Building the Kantorovich potential of four dipoles on 11 sites of a triangular lattice

A finite lattice model has four dipoles, at most one per site. Along two unit vectors at 60°, the sites are A (1,0), B (2,0), C (3,0), D (1,1), E (2,1), F (0,2), G (1,2), H (2,2), J (0,3), K (1,3), L (2,3):

  A B C
   D E
  F G H
   J K L

The dipolar pair energy 216/r³ is rounded to w = 216, 42, 27, 12, 8, 5 at squared distances r² = 1, 3, 4, 7, 9, 13. The mean occupations are ρ = A 0.5, B 0.2, C 0.1, D 0.2, E 0.3, F 0.4, G 0.6, H 0.6, J 0.6, K 0.3, L 0.2. A plan is a mixture of configurations (lists of occupied sites) with these means, and V is the least mean repulsion of any plan. No quantum state with these occupations has less.

The pair energies are
    B   C   D   E   F   G   H   J   K   L
A 216  27 216  42  42  27  12  12   8   5
B     216 216 216  27  42  27  12  12   8
C          42 216  12  27  42   8  12  12
D             216 216 216  42  42  27  12
E                  42 216 216  27  42  27
F                     216  27 216  42  12
G                         216 216 216  42
H                              42 216 216
J                                 216  27
K                                     216

Given any potential u on the sites, call a configuration's repulsion minus its sum of u its net energy. If c is the lowest of the 330 net energies, averaging gives V ≥ c + Σ u_i ρ_i. Start from the potential of ρ less the one unit of charge nearest the site (its own first), rounded: u = A 62, B 129, C 62, D 324, E 288, F 244, G 465, H 276, J 251, K 323, L 84. The lowest is AEFK, with c = 218 − 62 − 288 − 244 − 323 = −699, so V ≥ −699 + 1020.7 = 321.7.

If every lowest configuration has at most k dipoles in a set S, but ρ(S) > k, raising u on S by δ gains δ(ρ(S) − k), until a fuller configuration ties. Each step scans many sets for an S with a large gain. It lists the configurations that are lowest, then one that ties with them soonest and its present net energy. A site written twice counts double, and is raised by 2δ.
1. S = AFGHJL has ρ = 2.9 but gets 2 from AEFK. AGJL has 4 there, at 329 − 62 − 465 − 251 − 84 = −533, so δ = 166/2 = 83. Now u = (145, 129, 62, 324, 288, 327, 548, 359, 334, 323, 167), c = −865, V ≥ 396.4.
2. S = BDEGHKL has ρ = 2.4 but gets 2 from AEFK, AGJL. BGJL has 3 there, at 347 − 129 − 548 − 334 − 167 = −831, so δ = 34. Now u = (145, 163, 62, 358, 322, 327, 582, 393, 334, 357, 201), c = −933, V ≥ 410.
3. S = CEFGHJKL has ρ = 3.1 but gets 3 from AEFK, AGJL, BGJL. EGJL has 4 there, at 555 − 322 − 582 − 334 − 201 = −884, so δ = 49. Now u = (145, 163, 111, 358, 371, 376, 631, 442, 383, 406, 250), c = −1080, V ≥ 414.9.
4. S = DFGH has ρ = 1.8 but gets 1 from AEFK, AGJL, BGJL, EGJL. AGHJ has 2 there, at 525 − 145 − 631 − 442 − 383 = −1076, so δ = 4. Now u = (145, 163, 111, 362, 371, 380, 635, 446, 383, 406, 250), c = −1084, V ≥ 418.1.
5. S = HKL has ρ = 1.1 but gets 1 from AEFK, AGHJ, AGJL, BGJL, CDHJ, EGJL. DHJL has 2 there, at 381 − 362 − 446 − 383 − 250 = −1060, so δ = 24. Now u = (145, 163, 111, 362, 371, 380, 635, 470, 383, 430, 274), c = −1108, V ≥ 420.5.
6. S = BDEGHK has ρ = 2.2 but gets at most 2 from AEFK, AGHJ, AGJL, BGJL, CDHJ, DHJL, EGJL. BGHJ has 3 there, at 555 − 163 − 635 − 470 − 383 = −1096, so δ = 12. Now u = (145, 175, 111, 374, 383, 380, 647, 482, 383, 442, 274), c = −1132, V ≥ 422.9.
7. S = DGK has ρ = 1.1 but gets 1 from AEFK, AGHJ, BGHJ, BGJL, CDHJ, DHJL, EGJL. DGJL has 2 there, at 555 − 374 − 647 − 383 − 274 = −1123, so δ = 9. Now u = (145, 175, 111, 383, 383, 380, 656, 482, 383, 451, 274), c = −1141, V ≥ 423.8.
8. S = CFGHKL has ρ = 2.2 but gets 2 from AEFK, AGHJ, BGHJ, BGJL, CDHJ, DGJL, DHJL, EGJL. BFGH has 3 there, at 555 − 175 − 380 − 656 − 482 = −1138, so δ = 3. Now u = (145, 175, 114, 383, 383, 383, 659, 485, 383, 454, 277), c = −1147, V ≥ 424.4.
9. S = CGHKKL has ρ = 2.1 but gets 2 from AEFK, AGHJ, BFGH, BFGL, BGHJ, BGJL, CDHJ, DGJL, DHJL, EFGL, EGJL. BFHK has 3 there, at 351 − 175 − 383 − 485 − 454 = −1146, so δ = 1. Now u = (145, 175, 115, 383, 383, 383, 660, 486, 383, 456, 278), c = −1149, V ≥ 424.5.

The lowest configurations can now be mixed into ρ, and such a plan attains the bound:
probability | configuration | repulsion | sum of u
0.3 | AGHJ | 27 + 12 + 12 + 216 + 216 + 42 = 525 | 1674
0.2 | AEFK | 42 + 42 + 8 + 42 + 42 + 42 = 218 | 1367
0.1 | BFGH | 27 + 42 + 27 + 216 + 27 + 216 = 555 | 1704
0.1 | BFHK | 27 + 27 + 12 + 27 + 42 + 216 = 351 | 1500
0.1 | CDHJ | 42 + 42 + 8 + 42 + 42 + 42 = 218 | 1367
0.1 | DGJL | 216 + 42 + 12 + 216 + 42 + 27 = 555 | 1704
0.1 | EGJL | 216 + 27 + 27 + 216 + 42 + 27 = 555 | 1704
Hence V = 0.3·525 + 0.2·218 + 0.1·555 + 0.1·351 + 0.1·218 + 0.1·555 + 0.1·555 = 424.5, which is 315.61 below the mean field, Σ_{i<j} w_ij ρ_i ρ_j = 740.11. Relative to that 315.61, the gap was 33% initially, 4.6% after step 2, 1.3% after step 5, 0.22% after step 7 and 0.032% after step 8.

Other starting points would have given:
trial potential | u, rounded | lowest | V ≥ | gap
zero | 0, 0, 0, 0, 0, 0, 0, 0, 0, 0, 0 | ACJL | 91 | 106%
the Hartree potential Σ_{j≠i} w_ij ρ_j | 153, 302, 187, 497, 439, 374, 551, 362, 337, 474, 256 | AEFK | 257.7 | 53%
the Fermi–Amaldi potential, 3/4 of Σ_{j≠i} w_ij ρ_j | 114, 227, 140, 373, 329, 280, 414, 272, 253, 356, 192 | AEFK | 249.3 | 56%